Temple–Kato bounds from the top down for a well between two plateaus

(a) A particle on the line has H = −d²/dx² + V with V = 20 tanh⁴x + (1/2) tanh²x + tanh x (ħ²/2m = 1). E₀ < E₁ < … are its levels. Starting from a crude lower bound on E₂, enclose E₁ and then E₀.
(b) As in (a), with V = 20 tanh⁴x + tanh²x + tanh x.
(c) As in (a), with V = 20 tanh⁴x + 4 tanh²x + tanh x.

Bounds are rounded outwards (lower ones down, upper ones up), and energy variances are rounded up. Gaps and percentages come from the rounded numbers as printed.

(a) Put t = tanh x ∈ (−1, 1), so that t′ = 1 − t² and V = 20t⁴ + t²/2 + t, which tends to 39/2 on the left and 43/2 on the right.

Let E₂ mean the edge of the continuum if there is no third level. The Rosen–Morse potential V₀ = 20t² + t has levels eₙ = 20 − (4 − n)² − (1/4)/(4 − n)² while 4 − n > √2/2, and a continuum from 19. Since
  V − V₀ + 24/5 = 20t⁴ − 39t²/2 + 24/5 = 20(t² − 39/80)² + 3/64 ≥ 0
min–max gives E₂ ≥ 255/16 − 24/5 = 891/80 > 11.

Write η for a state's mean energy and σ² for its variance. For χ = tφ with φ = (sech x)^(5/2), (H − 8)χ = (20t⁵ − 61t³/4 + t² + 3t/2)φ. Averaging over the normalized φ², (n + 5)⟨tⁿ⁺¹⟩ = n⟨tⁿ⁻¹⟩, so ⟨t²⟩ = 1/6, ⟨t³⟩ = 0, ⟨t⁴⟩ = 1/16, ⟨t⁵⟩ = 0, ⟨t⁶⟩ = 1/32, ⟨t⁷⟩ = 0, ⟨t⁸⟩ = 7/384 and ⟨t¹⁰⟩ = 3/256. Then
  ‖χ‖² = ⟨t²⟩ = 1/6
  (χ, (H − 8)χ) = ⟨20t⁶ − 61t⁴/4 + t³ + 3t²/2⟩ = 5/8 − 61/64 + 1/4 = −5/64
  ‖(H − 8)χ‖² = ⟨400t¹⁰ − 610t⁸ + 40t⁷ + 4681t⁶/16 − 61t⁵/2 − 179t⁴/4 + 3t³ + 9t²/4⟩ = 75/16 − 2135/192 + 4681/512 − 179/64 + 3/8 = 443/1536
so η₁ = 8 + (−5/64)/(1/6) = 241/32 and σ₁² = (443/1536)/(1/6) − (15/32)² = 1547/1024. As (H − E₁)(H − 11) ≥ 0, E₁ ≥ 241/32 − (1547/1024)/(11 − 241/32) = 6301/888 > 7.095.

Now E₁ ≥ 7 serves in Temple's inequality for the lowest level. For ψ = φ = sech³x, (H − 3)ψ = (20t⁴ − 23t²/2 + t)φ. Averaging over the normalized φ², (n + 6)⟨tⁿ⁺¹⟩ = n⟨tⁿ⁻¹⟩, so ⟨t⟩ = 0, ⟨t²⟩ = 1/7, ⟨t³⟩ = 0, ⟨t⁴⟩ = 1/21, ⟨t⁵⟩ = 0, ⟨t⁶⟩ = 5/231 and ⟨t⁸⟩ = 5/429. Then
  (ψ, (H − 3)ψ) = ⟨20t⁴ − 23t²/2 + t⟩ = 20/21 − 23/14 = −29/42
  ‖(H − 3)ψ‖² = ⟨400t⁸ − 460t⁶ + 40t⁵ + 529t⁴/4 − 23t³ + t²⟩ = 2000/429 − 2300/231 + 529/84 + 1/7 = 13763/12012
so η = 3 − 29/42 = 97/42 and σ² = 13763/12012 − (29/42)² < 0.67. Thus E₀ ≥ 97/42 − 0.67/(7 − 97/42) > 2.166.

Since E₀ ≤ 97/42, also (H − 97/42)(H − E₁) ≥ 0, and χ gives Kato's E₁ ≤ 241/32 + (1547/1024)/(241/32 − 97/42) < 7.821.

So 2.166 ≤ E₀ ≤ 2.310, a gap of 6.0% of the zero-point energy (2.41). Numerically (uncertified) E₀ ≈ 2.2578. On the same scale the lower bound misses it by 3.8%, and the upper by 2.2%. The interval 7.095 ≤ E₁ ≤ 7.821, around the numerical 7.4430, is 14% of the numerical spacing.

(b) Put t = tanh x ∈ (−1, 1), so that t′ = 1 − t² and V = 20t⁴ + t² + t, which tends to 20 on the left and 22 on the right.

The Rosen–Morse potential V₀ = 20t² + t has levels eₙ = 20 − (4 − n)² − (1/4)/(4 − n)² while 4 − n > √2/2, and a continuum from 19. Since
  V − V₀ + 361/80 = 20t⁴ − 19t² + 361/80 = 20(t² − 19/40)² ≥ 0
min–max gives E₂ ≥ 255/16 − 361/80 = 457/40 > 34/3.

For χ = tφ with φ = sech³x, (H − 8)χ = (20t⁵ − 19t³ + t² + 3t)φ. Averaging over the normalized φ², (n + 6)⟨tⁿ⁺¹⟩ = n⟨tⁿ⁻¹⟩, so ⟨t²⟩ = 1/7, ⟨t³⟩ = 0, ⟨t⁴⟩ = 1/21, ⟨t⁵⟩ = 0, ⟨t⁶⟩ = 5/231, ⟨t⁷⟩ = 0, ⟨t⁸⟩ = 5/429 and ⟨t¹⁰⟩ = 1/143. Then
  ‖χ‖² = ⟨t²⟩ = 1/7
  (χ, (H − 8)χ) = ⟨20t⁶ − 19t⁴ + t³ + 3t²⟩ = 100/231 − 19/21 + 3/7 = −10/231
  ‖(H − 8)χ‖² = ⟨400t¹⁰ − 760t⁸ + 40t⁷ + 481t⁶ − 38t⁵ − 113t⁴ + 6t³ + 9t²⟩ = 400/143 − 3800/429 + 2405/231 − 113/21 + 9/7 = 59/231
so η₁ = 8 + (−10/231)/(1/7) = 254/33 and σ₁² = (59/231)/(1/7) − (10/33)² = 1847/1089. As (H − E₁)(H − 34/3) ≥ 0, E₁ ≥ 254/33 − (1847/1089)/(34/3 − 254/33) = 2603/360 > 7.230.

Now E₁ ≥ 36/5 serves in Temple's inequality for the lowest level. For ψ = φ = sech³x, (H − 3)ψ = (20t⁴ − 11t² + t)φ. With ⟨t⟩ = 0 as well,
  (ψ, (H − 3)ψ) = ⟨20t⁴ − 11t² + t⟩ = 20/21 − 11/7 = −13/21
  ‖(H − 3)ψ‖² = ⟨400t⁸ − 440t⁶ + 40t⁵ + 121t⁴ − 22t³ + t²⟩ = 2000/429 − 200/21 + 121/21 + 1/7 = 1044/1001
so η = 3 − 13/21 = 50/21 and σ² = 1044/1001 − (13/21)² < 0.66. Thus E₀ ≥ 50/21 − 0.66/(36/5 − 50/21) = 21677/9660 > 2.243.

Since E₀ ≤ 50/21, also (H − 50/21)(H − E₁) ≥ 0, and χ gives Kato's E₁ ≤ 254/33 + (1847/1089)/(254/33 − 50/21) = 29531/3684 < 8.017.

So 2.243 ≤ E₀ ≤ 2.381, a gap of 5.6% of the zero-point energy (2.46). Numerically (uncertified) E₀ ≈ 2.3301. On the same scale the lower bound misses it by 3.5%, and the upper by 2.1%. The interval 7.230 ≤ E₁ ≤ 8.017, around the numerical 7.6202, is 15% of the numerical spacing.

(c) Put t = tanh x ∈ (−1, 1), so that t′ = 1 − t² and V = 20t⁴ + 4t² + t, which tends to 23 on the left and 25 on the right.

The Rosen–Morse potential V₀ = 20t² + t has levels eₙ = 20 − (4 − n)² − (1/4)/(4 − n)² while 4 − n > √2/2, and a continuum from 19. Since
  V − V₀ + 16/5 = 20t⁴ − 16t² + 16/5 = 20(t² − 2/5)² ≥ 0
min–max gives E₂ ≥ 255/16 − 16/5 = 1019/80 > 25/2.

For χ = tφ with φ = sech³x, (H − 9)χ = (20t⁵ − 16t³ + t² + 2t)φ. Averaging over the normalized φ², (n + 6)⟨tⁿ⁺¹⟩ = n⟨tⁿ⁻¹⟩, so ⟨t²⟩ = 1/7, ⟨t³⟩ = 0, ⟨t⁴⟩ = 1/21, ⟨t⁵⟩ = 0, ⟨t⁶⟩ = 5/231, ⟨t⁷⟩ = 0, ⟨t⁸⟩ = 5/429 and ⟨t¹⁰⟩ = 1/143. Then
  ‖χ‖² = ⟨t²⟩ = 1/7
  (χ, (H − 9)χ) = ⟨20t⁶ − 16t⁴ + t³ + 2t²⟩ = 100/231 − 16/21 + 2/7 = −10/231
  ‖(H − 9)χ‖² = ⟨400t¹⁰ − 640t⁸ + 40t⁷ + 336t⁶ − 32t⁵ − 63t⁴ + 4t³ + 4t²⟩ = 400/143 − 3200/429 + 80/11 − 3 + 4/7 = 547/3003
so η₁ = 9 + (−10/231)/(1/7) = 287/33 and σ₁² = (547/3003)/(1/7) − (10/33)² < 1.19. As (H − E₁)(H − 25/2) ≥ 0, E₁ ≥ 287/33 − 1.19/(25/2 − 287/33) > 8.384.

Now E₁ ≥ 25/3 serves in Temple's inequality for the lowest level. For ψ = φ = (sech x)^(7/2), (H − 7/2)ψ = (20t⁴ − 47t²/4 + t)φ. Averaging over the normalized φ², (n + 7)⟨tⁿ⁺¹⟩ = n⟨tⁿ⁻¹⟩, so ⟨t⟩ = 0, ⟨t²⟩ = 1/8, ⟨t³⟩ = 0, ⟨t⁴⟩ = 3/80, ⟨t⁵⟩ = 0, ⟨t⁶⟩ = 1/64 and ⟨t⁸⟩ = 1/128. Then
  (ψ, (H − 7/2)ψ) = ⟨20t⁴ − 47t²/4 + t⟩ = 3/4 − 47/32 = −23/32
  ‖(H − 7/2)ψ‖² = ⟨400t⁸ − 470t⁶ + 40t⁵ + 2209t⁴/16 − 47t³/2 + t²⟩ = 25/8 − 235/32 + 6627/1280 + 1/8 = 1387/1280
so η = 7/2 − 23/32 = 89/32 and σ² = 1387/1280 − (23/32)² = 2903/5120. Thus E₀ ≥ 89/32 − (2903/5120)/(25/3 − 89/32) = 57119/21320 > 2.679.

Since E₀ ≤ 89/32, also (H − 89/32)(H − E₁) ≥ 0, and χ gives Kato's E₁ ≤ 287/33 + 1.19/(287/33 − 89/32) < 8.899.

So 2.679 ≤ E₀ ≤ 2.782, a gap of 3.7% of the zero-point energy (2.80). Numerically (uncertified) E₀ ≈ 2.7411. On the same scale the lower bound misses it by 2.2%, and the upper by 1.5%. The interval 8.384 ≤ E₁ ≤ 8.899, around the numerical 8.6468, is 8.7% of the numerical spacing.